A Delsarte–Yudin test of orthogonal simplices with 7 and 8 vertices as a ground state of −ln r on S¹²

N = 15 classical particles lie on the unit sphere in ℝ¹³, and r is the chord between two. The energy E sums −ln r over all 105 pairs, and E₀ is its minimum. The candidate is the vertices of regular simplices of 7 and 8 points, centred at 0 in mutually orthogonal subspaces.

Bounds are rounded outwards (lower ones down, upper ones up). Unlike other decimals, differences from a bound (also as percentages) use its printed value.

The simplices contain 21 pairs with inner product −1/6 and 28 pairs with inner product −1/7, and the other 56 pairs are orthogonal.

With t = x·y = 1 − r²/2, a pair has f(t) = −½ ln(2 − 2t). The zonal polynomials of S¹² are P₁ = t, P₂ = (13t² − 1)/12, P₃ = (5t³ − t)/4, P₄ = (85t⁴ − 30t² + 1)/56, P₅ = (323t⁵ − 170t³ + 15t)/168, … Decimals are calculated from unrounded values, and then rounded.
t | partners n (mean) | f | P₂ | P₃ | P₄ | P₅
−1/6 | 14/5 | −0.42364893 | −23/432 | 31/864 | 43/10368 | −1949/186624
−1/7 | 56/15 | −0.41333929 | −3/49 | 11/343 | 127/16807 | −1167/117649
0 | 112/15 | −0.34657359 | −1/12 | 0 | 1/56 | 0
So E/N = ½ Σ n f = −2.6585499. The candidate's structure factors S_k = 1 + Σ n P_k are S₁ = 0, S₂ = 1/7560, S₃ = 25829/21168, S₄ = 1.1732, S₅ = 0.93373, so it's a 1-design. Any configuration's S_k are sums of squares, and for h = Σ c_k P_k,
2E/N = 15c₀ − h(1) + Σ n (f − h) + Σ_(k≥1) c_k S_k.
A bound needs h ≤ f and c₁, c₂, … ≥ 0.

Interpolating f at its own −1/6, −1/6, −1/7, −1/7, 0, 0 gives Newton coefficients −0.42364893, 0.42857143, 0.18621131, 0.10824972, 0.078797214, 0.061807253, and h = −0.32554413 + 0.53681444 P₁ + 0.26887947 P₂ + 0.15873898 P₃ + 0.077121123 P₄ + 0.032147426 P₅. It proves E₀/N ≥ −2.8157, and misses the candidate by (c₂S₂ + c₃S₃ + c₄S₄ + c₅S₅)/2 ≈ 0.157.

In an ideal 2-design, the 14 partners would have Σt = −1, Σt² = 2/13. Radau quadrature puts them at −1 and the root of 169t + 11, that is at −1, −0.0651, with weights 0.09, 13.91. Let h touch f nearby. The divided differences of f at −1, −1/15, −1/15 are
order 0: −0.69314718, −0.37884285, −0.37884285
order 1: 0.33675464, 0.46875
order 2: 0.1414236
Newton's products expand as
t + 1 = 1 + P₁
(t + 1)(t + 1/15) = 28/195 + (16/15) P₁ + (12/13) P₂
So h = −0.33608556 + 0.48760648 P₁ + 0.13054486 P₂. The slack f − h = (t + 1)(t + 1/15)² f⁽³⁾(ξ)/6 is nonnegative, like every derivative of f. Hence E₀/N ≥ (15c₀ − h(1))/2 ≈ (15 × (−0.33608556) − 0.28206578)/2, and
−2.66168 ≤ E₀/N ≤ −2.65854.

These bounds differ by 0.00314, which is 0.82% of the 0.384 saved over random positions. Of the slack, 29.3% comes from t = −1/6, 23.7% from t = −1/7, 46.7% from t = 0 and 0.3% from S₂. The best of 100 numerical descents has the candidate's energy, to 0.01% of the gap, so its optimality is left open here.

Lower degrees give −2.6675 (degree 1, contacts at −0.071).